Gap of a frustration-free condensate with 3 modes

N bosons with annihilators a, b, c have the Hamiltonian H/N, where H = B₁†B₁ + B₂†B₂ + B₃†B₃ + B₄†B₄ + B₅†B₅ + B₆†B₆ and
B₁ = a² − 4bc
B₂ = a² − 4c²
B₃ = ab − ac
B₄ = ab − 2c²
B₅ = ac − 2b²
B₆ = ac − 2c²
Bound the least nonzero level Δ as N → ∞.

All bounds are rounded outwards (lower ones down, upper ones up). The percentage width comes from the printed bounds.

H is a sum of positive terms hᵢⱼ, one for each pair of particles. On monomials in the creation operators it acts by differentiation, and is an integer matrix. Two particles: H = [[4,0,0,0,−4,−8], [0,2,−1,0,0,−4], [0,−1,3,−4,0,−4], [0,0,−2,8,0,0], [−8,0,0,0,16,0], [−8,−2,−2,0,0,48]] on a²,ab,ac,b²,bc,c². So a pair term has norm at most 49.761.

Upper bounds. A condensate φ on which every B vanishes has zero energy. Move one boson to an eigenvector of the weighted sum of ∇B∇Bᵀ/|φ|². That state is an eigenstate of H/N up to an error of order 1/√N, so each nonzero eigenvalue x is at least Δ. For example, by amplitudes a:b:c,
2:1:1 has [[35,−18,−52], [−18,40,−4], [−52,−4,108]]/6, x(6x² − 183x + 1076) = 0, so Δ ≤ 7.9542.

Lower bounds. H² sums products of pair terms that coincide (≥ 0), share one particle (T) or are disjoint (R ≥ 0). If T + tR ≥ κH for n particles and some fixed t, averaging over the n-subsets of N particles gives T + tR(n − 3)/(N − 3) ≥ κH(N − 2)/(n − 2). For large N the left side is at most H², so Δ ≥ κ/(n − 2). For n = 3, κ is the least generalized eigenvalue away from the zero mode. On the class of connected states on which H acts:
a³,a²b,a²c,ab²,abc,ac²,b³,b²c,bc²,c³: H = [[12,0,0,0,−4,−8,0,0,0,0], [0,8,−2,0,0,−4,0,−8,−8,0], [0,−2,10,−4,0,−4,0,0,−8,−24], [0,0,−4,12,−1,0,0,0,−4,0], [−24,0,0,−2,21,−2,−12,0,−4,−12], [−24,−4,−4,0,−1,54,0,−4,0,−12], [0,0,0,0,−2,0,24,0,0,0], [0,−8,0,0,0,−4,0,40,0,0], [0,−8,−8,−4,−2,0,0,0,80,0], [0,0,−8,0,−2,−4,0,0,0,144]], T = [[96,0,0,8,−44,−104,48,32,16,144], [0,74,38,4,4,−12,0,−208,−272,96], [0,38,228,−12,56,16,0,32,−528,−2400], [24,4,−12,80,−28,10,0,0,−136,108], [−264,8,112,−56,270,20,−408,4,−196,−1368], [−312,−12,16,10,10,770,12,−300,68,−1668], [48,0,0,0,−68,4,384,0,0,24], [96,−208,32,0,2,−300,0,1032,0,24], [48,−272,−528,−136,−98,68,0,0,3592,24], [144,32,−800,36,−228,−556,24,8,8,13848]], κ = −0.6144
That proves nothing.

Lower bounds on Δ as n grows. Knabe's version uses only the n-particle gap ε and the pair term's norm, and the other columns are κ/(n − 2):
n | largest matrix | gap ε of H ≥ | Knabe (ε − 49.761)/(n − 2) | t = 0 | t = 1 | t = 100 | seconds
3 | 10 | 4.121 | none | fails (≈ −0.61) | fails (≈ −0.61) | fails (≈ −0.61) | 0.02
4 | 15 | 9.026 | none | 0.836 | 1.97 | 7.73 | 0.03
5 | 21 | 15.97 | none | 1.43 | 3.45 | 7.875 | 0.03
7 | 36 | 35.94 | none | 2.08 | 5.87 | 7.920 | 0.03
10 | 66 | 69.41 | 2.45 | 2.64 | 7.01 | 7.935 | 0.05
15 | 136 | 109.3 | 4.57 | 3.10 | 7.40 | 7.943 | 0.1
25 | 351 | 189 | 6.05 | 3.46 | 7.65 | 7.9484 | 0.6

So 7.9484 ≤ Δ ≤ 7.9542, a width of 0.073% of the upper bound. A worst state (uncertified) at n = 25, t = 100 has mean composition 65:19:16%, against 67:17:17% (100% in all before rounding) for the best condensate above.